Spectral gap of a quantum graph with nine vertices and 17 wires

The wires are AB, AD, AG, BE, CD, CH, DE, DG, EF, GH of length 1; AF, BC, EH, FG, FI, GI, HI of length 2. The Hamiltonian is −d²/dx², with ψ continuous and outgoing slopes that add up to zero at each vertex, so λ₁ = 0. Bound the gap λ₂. Does deleting a wire raise it or lower it?

Bounds are rounded outwards (lower ones down, upper ones up). Percentages and ratios come from the printed bounds.

No single cut disconnects the graph, so rearrangement compares it with a ring of the same length 24: λ₂ ≥ π²/144 ≥ 0.0685.

From above, take ψ linear on each wire, with A = −3, B = −6, C = −4, D = −3, E = −3, F = 2, G = 1, H = 1, I = 10.

wire | ℓ | ∫ψ′² | ∫ψ | ∫ψ²
AB | 1 | 9 | −9/2 | 21
AD | 1 | 0 | −3 | 9
AF | 2 | 25/2 | −1 | 14/3
AG | 1 | 16 | −1 | 7/3
BC | 2 | 2 | −10 | 152/3
BE | 1 | 9 | −9/2 | 21
CD | 1 | 1 | −7/2 | 37/3
CH | 1 | 25 | −3/2 | 13/3
DE | 1 | 0 | −3 | 9
DG | 1 | 16 | −1 | 7/3
EF | 1 | 25 | −1/2 | 7/3
EH | 2 | 8 | −2 | 14/3
FG | 2 | 1/2 | 3 | 14/3
FI | 2 | 32 | 12 | 248/3
GH | 1 | 0 | 1 | 1
GI | 2 | 81/2 | 11 | 74
HI | 2 | 81/2 | 11 | 74
all | 24 | 237 | 5/2 | 380

With its mean removed, λ₂ ≤ 237/(380 − (5/2)²/24) = 22752/36455 ≤ 0.6242.

On all such functions, ∫ψ′² − 0.6∫ψ² has the diagonal (2.5, 1.7, 1.7, 3.2, 2.5, 1.1, 2.6, 1.8, 0.3) and the off-diagonals −1.1 for ℓ = 1 and −0.7 for ℓ = 2. Of its pivots 2.50, 1.22, 1.30, 1.06, −3.42, 2.66, 3.90, 1.79, 0.088, one is negative, so these functions' gap exceeds 0.6. The rest of a general ψ vanishes at the vertices, adds its energy without a cross term, and costs at least π²/4. By Cauchy–Schwarz, 1/λ₂ ≤ 1/0.6 + 4/π², so λ₂ ≥ 0.4826. Dividing the wires into equal elements, the same two arguments give:

length | nodes | lower | upper | width/upper | time
1 | 16 | 0.531 | 0.562 | 5.5% | 2 ms
1/2 | 40 | 0.5357 | 0.5432 | 1.4% | 3 ms
1/4 | 88 | 0.5367 | 0.5387 | 0.37% | 7 ms
1/8 | 184 | 0.53701 | 0.53748 | 0.087% | 20 ms

On a wire of length ℓ, a solution of energy k² is fixed by its end values, which allows an exact count. The number of levels below k² is Σ⌊kℓ/π⌋ plus the number of negative Gaussian pivots of the vertex matrix with diagonal Σ cot kℓ and off-diagonals −1/sin kℓ.

Here every kℓ is below π, so only the pivots count.

k | pivots, A to I | count
0.73286 | 3.44, 1.68, 1.72, 1.48, −4.64, 3.65, 5.32, 2.40, 9.3×10⁻⁵ | 1
0.73287 | 3.44, 1.68, 1.72, 1.48, −4.64, 3.65, 5.32, 2.40, −1.4×10⁻⁵ | 2

The count alone gives 0.537083 ≤ λ₂ ≤ 0.537099, and its lower bound is 7.8 times the first one.

Deleting a wire removes both a connection and some length. The same count is repeated for each wire.

deleted | trial ψ at its vertices | new λ₂ ≥ | new λ₂ ≤ | change of midpoint
GI | 1, 10 | 0.50321 | 0.50322 | −6.3%
HI | 1, 10 | 0.46570 | 0.46571 | −13%
FI | 2, 10 | 0.47127 | 0.47128 | −12%
AF | −3, 2 | 0.50422 | 0.50423 | −6.1%
CH | −4, 1 | 0.42425 | 0.42426 | −21%
EF | −3, 2 | 0.40349 | 0.40350 | −25%
AG | −3, 1 | 0.47636 | 0.47637 | −11%
DG | −3, 1 | 0.48016 | 0.48017 | −11%
EH | −3, 1 | 0.52016 | 0.52017 | −3.2%
AB | −3, −6 | 0.50520 | 0.50521 | −5.9%
BE | −6, −3 | 0.50868 | 0.50869 | −5.3%
BC | −6, −4 | 0.58934 | 0.58935 | +9.7%
CD | −4, −3 | 0.54700 | 0.54701 | +1.8%
FG | 2, 1 | 0.53970 | 0.53971 | +0.49%
AD | −3, −3 | 0.54810 | 0.54811 | +2.1%
DE | −3, −3 | 0.54777 | 0.54778 | +2.0%
GH | 1, 1 | 0.53572 | 0.53573 | −0.25%

Among these, the largest rise is 9.7%, for BC, and the largest fall is 25%, for EF.